A particle in a polyiamond of 32 triangles

▲A ▼B ▲C ▼D ▲E ▼F ··
▼G ▲H ▼I ▲J ▼K ▲L ··
▲M ▼N ▲O ▼P ▲Q ▼R ▲S
▼T ▲U ▼V ▲W ▼X ▲Y ▼Z
▲a ▼b ▲c ▼d ▲e ▼f ··

These equilateral triangles of side 1 are joined along their common edges. Bound the lowest eigenvalue λ₁ of the continuum −∇² with hard walls. How fast do the bounds converge?

Bounds are rounded outwards (lower ones down, upper ones up), and the tabulated levels μ are rounded down. Gaps and errors come from the printed numbers.

The area is 8√3, so Faber–Krahn gives λ₁ ≥ 1.311. Along the three lattice directions, chord lengths ℓ are at most (5, 5, 4) in O, P and V; (5, 4, 4) in N, Q, W and X; (4, 4, 4) in R. Each chord costs at least π²/ℓ², |∇ψ|² is 2/3 of the three squared derivatives' sum, and no triangle, listed or not, has a smaller Σ1/ℓ² than the first, so λ₁ ≥ (2π²/3)(1/25 + 1/25 + 1/16) ≥ 0.9376.

Crouzeix–Raviart functions are linear on each triangle and match only at edge midpoints. Their lowest level μ obeys μu = 16u − 4s, where s sums u over the other edges of an edge's two triangles. By Collatz–Wielandt, the largest s/u for any positive u on the 40 inner edges bounds μ from below:

edge | u | s | s/u ≤
AB | 11 | 14 + 26 = 40 | 3.637
AG | 14 | 11 + 39 = 50 | 3.572
BC | 26 | 11 + 29 + 54 = 94 | 3.616
CD | 29 | 26 + 54 + 25 = 105 | 3.621
CI | 54 | 26 + 29 + 64 + 77 = 196 | 3.630
DE | 25 | 29 + 19 + 43 = 91 | 3.640
EF | 19 | 25 + 43 = 68 | 3.579
EK | 43 | 25 + 19 + 70 + 42 = 156 | 3.628
GH | 39 | 14 + 64 + 64 = 142 | 3.642
HI | 64 | 54 + 39 + 64 + 77 = 234 | 3.657
HN | 64 | 39 + 64 + 47 + 83 = 233 | 3.641
IJ | 77 | 54 + 64 + 70 + 93 = 281 | 3.650
JK | 70 | 43 + 77 + 93 + 42 = 255 | 3.643
JP | 93 | 77 + 70 + 99 + 94 = 340 | 3.656
KL | 42 | 43 + 70 + 40 = 153 | 3.643
LR | 40 | 42 + 69 + 35 = 146 | 3.650
MN | 47 | 64 + 23 + 83 = 170 | 3.618
MT | 23 | 47 + 37 = 84 | 3.653
NO | 83 | 64 + 47 + 99 + 92 = 302 | 3.639
OP | 99 | 93 + 83 + 92 + 94 = 362 | 3.657
OV | 92 | 83 + 99 + 70 + 83 = 335 | 3.642
PQ | 94 | 93 + 99 + 69 + 83 = 344 | 3.660
QR | 69 | 40 + 94 + 83 + 35 = 252 | 3.653
QX | 83 | 94 + 69 + 79 + 61 = 303 | 3.651
RS | 35 | 40 + 69 + 18 = 127 | 3.629
SZ | 18 | 35 + 30 = 65 | 3.612
TU | 37 | 23 + 70 + 42 = 135 | 3.649
UV | 70 | 92 + 37 + 42 + 83 = 254 | 3.629
Ub | 42 | 37 + 70 + 19 + 26 = 152 | 3.620
VW | 83 | 92 + 70 + 79 + 62 = 303 | 3.651
WX | 79 | 83 + 83 + 62 + 61 = 289 | 3.659
Wd | 62 | 83 + 79 + 33 + 31 = 226 | 3.646
XY | 61 | 83 + 79 + 30 + 30 = 222 | 3.640
YZ | 30 | 18 + 61 + 30 = 109 | 3.634
Yf | 30 | 61 + 30 + 17 = 108 | 3.600
ab | 19 | 42 + 26 = 68 | 3.579
bc | 26 | 42 + 19 + 33 = 94 | 3.616
cd | 33 | 62 + 26 + 31 = 119 | 3.607
de | 31 | 62 + 33 + 17 = 112 | 3.613
ef | 17 | 30 + 31 = 61 | 3.589

So μ ≥ 16 − 4×172/47 = 64/47, from PQ. Liu's bound 1/λ₁ ≤ 1/μ + (0.1893h)² allows for what such functions miss on triangles of side h. With h = 1 it gives λ₁ ≥ 1.298. From above, take a continuous piecewise linear ψ with these values on the lattice with h = 1/2, where dots lie on the wall:

     ·   ·   ·   ·   ·   ·   ·
   ·   3   4   5   4   2   ·
 ·   3   7  10  10   7   ·
   ·   6  12  14  13   8   ·
     ·  10  16  17  14   8   ·
   ·   8  15  19  18  14   7   ·
 ·   5  12  17  19  17  11   4   ·
   ·   7  13  16  16  12   6   ·
     ·   7  11  12  10   6   ·
   ·   2   5   6   6   4   ·
 ·   ·   ·   ·   ·   ·   ·

With Σψ² = 5832 and Σψψ′ = 15851 over neighbouring pairs, λ₁ ≤ 32(17496 − 15851)/(17496 + 15851) ≤ 1.579. On finer meshes, the same two methods give:

h | edges | μ | lower | upper | gap/upper | time
1/2 | 176 | 1.48185 | 1.4624 | 1.5704 | 6.9% | 9 ms
1/4 | 736 | 1.503068 | 1.49802 | 1.53018 | 2.1% | 20 ms
1/8 | 3008 | 1.510113 | 1.508837 | 1.518567 | 0.64% | 40 ms
1/16 | 12160 | 1.512430 | 1.512109 | 1.515126 | 0.20% | 0.4 s (also bounding λ₂ to λ₅)

Given λ₂ ≥ 3.18 from the last mesh, Lehmann–Goerisch with 1961 quartic functions narrows this to 1.5135877 ≤ λ₁ ≤ 1.5135954.

Against λ₁ ≈ 1.513592, halving h divides the lower bound's error by 3.29, 3.27 and 3.21 in turn, and the upper bound's by 3.42, 3.33 and 3.24. The widest corners are 240°, where ψ grows as r^(3/4), so the factor should tend to 2^(3/2) = 2.83 rather than 4.